Counting the levels of a sum of two powers

In the continuum in three dimensions, H = −∇² + V(r) (ħ = 1, mass ½), with V(r) = r − 1/r^(3/2). For E = 7.5, 6 and 4.6, limit the number N(ℓ) of levels below E with angular momentum ℓ, and the total Σ(2ℓ + 1)N(ℓ).

Limits and their constants are rounded outwards to the digits shown (lower ones down, upper ones up), before being turned into whole counts. The tables' limits and the percentages come from the printed numbers.

In t = ln r, N(ℓ) counts the levels of −d²/dt² − q below −λ², where λ = ℓ + ½ and q = r²(E − V). At E = 7.5, q = √r + 7.5r² − r³, which peaks at r ≈ 5.0 and vanishes at 7.55. As q ≤ 64.74 ≤ 8.5², only ℓ ≤ 7 can count (Hardy). Each nodal interval needs its own share of ∫q₊^p dt, where q₊ = max(q, 0) (Bargmann for p = 1, otherwise Glaser–Martin–Grosse–Thirring):
∫q₊ dt ≈ 75.799, times 1/2, gives N ≤ 37.90/λ
∫q₊² dt ≈ 3237.9, times 3/16, gives N ≤ 607.2/λ³
∫q₊⁴ dt ≈ 9331200, times 945/8192, gives N ≤ 1077000/λ⁷
∫√q₊ dt ≈ 16.686, times 2/π, gives N ≤ 10.63, as V is monotonic (Calogero–Cohn)
Solvable wells in t, with y ∝ r^b, give both limits. Morse's c + A(2y − y²) has ⌈(√A − √(λ² − c))/|b| − ½⌉ levels. A negative count means none. Interval arithmetic proves:
(a) Aimed at ℓ = 0, y = (r/5)² allows q ≥ 64(2y − y²), so N ≥ ⌈3.500 − λ/2⌉.
(b) Aimed at ℓ = 0, y = (r/5)^(3/2) allows q ≤ 0.12 + 66(2y − y²), so N ≤ ⌈4.917 − 2√(λ² − 0.12)/3⌉.
The table has the three integral limits that depend on λ, which are to be rounded down, and the lettered ones, which are to be rounded up. Then come the range that all the limits prove, Calogero and Cohn's included, and the true N from a validated node count.
ℓ | p=1 | p=2 | p=4 | (a) | (b) | proved | N
0 | 75.8 | 4860 | 138000000 | 3.25 | 4.68 | 4–5 | 4
1 | 25.3 | 180 | 63100 | 2.75 | 3.95 | 3–4 | 4
2 | 15.2 | 38.9 | 1770 | 2.25 | 3.27 | 3–4 | 3
3 | 10.9 | 14.2 | 168 | 1.75 | 2.60 | 2–3 | 3
4 | 8.43 | 6.67 | 28.9 | 1.25 | 1.93 | 2 | 2
5 | 6.90 | 3.65 | 7.08 | 0.75 | 1.26 | 1–2 | 1
6 | 5.84 | 2.22 | 2.20 | 0.25 | 0.59 | 1 | 1
7 | 5.06 | 1.44 | 0.81 | −0.25 | −0.07 | 0 | 0
The total, 94, is bracketed by 4 + 9 + 15 + 14 + 18 + 11 + 13 = 84 and 5 + 12 + 20 + 21 + 18 + 22 + 13 = 111. For ℓ ≤ 7, Bargmann alone allows 573, and all the integrals 273. Numerically, as λ rises from ½, N drops at λ ≈ 1.98, 3.72, 5.46 and 7.19. These have Σλ ≈ 18.35 and Σλ³ ≈ 593.7, which are 48% and 98% of their Lieb–Thirring limits, 37.90 and 607.2.

At E = 6, q = √r + 6r² − r³, which peaks at r ≈ 4.0 and vanishes at 6.07. As q ≤ 34.01 ≤ 6.5², only ℓ ≤ 5 can count. The integrals are about 40.913, 904.56, 717010 and 12.897, so N ≤ 20.46/λ, 169.7/λ³, 82720/λ⁷ and 8.22.
(a) Aimed at ℓ = 0, y = (r/4)² allows q ≥ −0.01 + 34(2y − y²), so N ≥ ⌈2.415 − √(λ² + 0.01)/2⌉.
(b) Aimed at ℓ = 0, y = (r/4)^(3/2) allows q ≤ 0.15 + 34(2y − y²), so N ≤ ⌈3.388 − 2√(λ² − 0.15)/3⌉.
ℓ | p=1 | p=2 | p=4 | (a) | (b) | proved | N
0 | 40.92 | 1360 | 10600000 | 2.16 | 3.18 | 3–4 | 3
1 | 13.7 | 50.3 | 4850 | 1.66 | 2.43 | 2–3 | 3
2 | 8.19 | 10.9 | 136 | 1.16 | 1.75 | 2 | 2
3 | 5.85 | 3.96 | 12.9 | 0.66 | 1.07 | 1–2 | 1
4 | 4.55 | 1.87 | 2.22 | 0.16 | 0.40 | 1 | 1
5 | 3.72 | 1.02 | 0.55 | −0.34 | −0.26 | 0 | 0
The total, 38, is bracketed by 3 + 6 + 10 + 7 + 9 = 35 and 4 + 9 + 10 + 14 + 9 = 46.

At E = 4.6, q = √r + 4.6r² − r³, which peaks at r ≈ 3.1 and vanishes at 4.70. As q ≤ 16.18 ≤ 4.5², only ℓ ≤ 3 can count. The integrals are about 20.535, 210.26, 37471 and 9.8040, so N ≤ 10.27/λ, 39.43/λ³, 4323/λ⁷ and 6.25.
(a) Aimed at ℓ = 0, y = (r/3.1)² allows q ≥ 16(2y − y²), so N ≥ ⌈1.500 − λ/2⌉.
(b) Aimed at ℓ = 0, y = (r/3.1)^(3/2) allows q ≤ 0.18 + 16(2y − y²), so N ≤ ⌈13/6 − 2√(λ² − 0.18)/3⌉.
ℓ | p=1 | p=2 | p=4 | (a) | (b) | proved | N
0 | 20.6 | 316 | 554000 | 1.25 | 1.991 | 2 | 2
1 | 6.85 | 11.7 | 254 | 0.75 | 1.21 | 1–2 | 2
2 | 4.11 | 2.53 | 7.09 | 0.25 | 0.53 | 1 | 1
3 | 2.94 | 0.92 | 0.68 | −0.25 | −0.14 | 0 | 0
The total, 13, is bracketed by 2 + 3 + 5 = 10 and 2 + 6 + 5 = 13.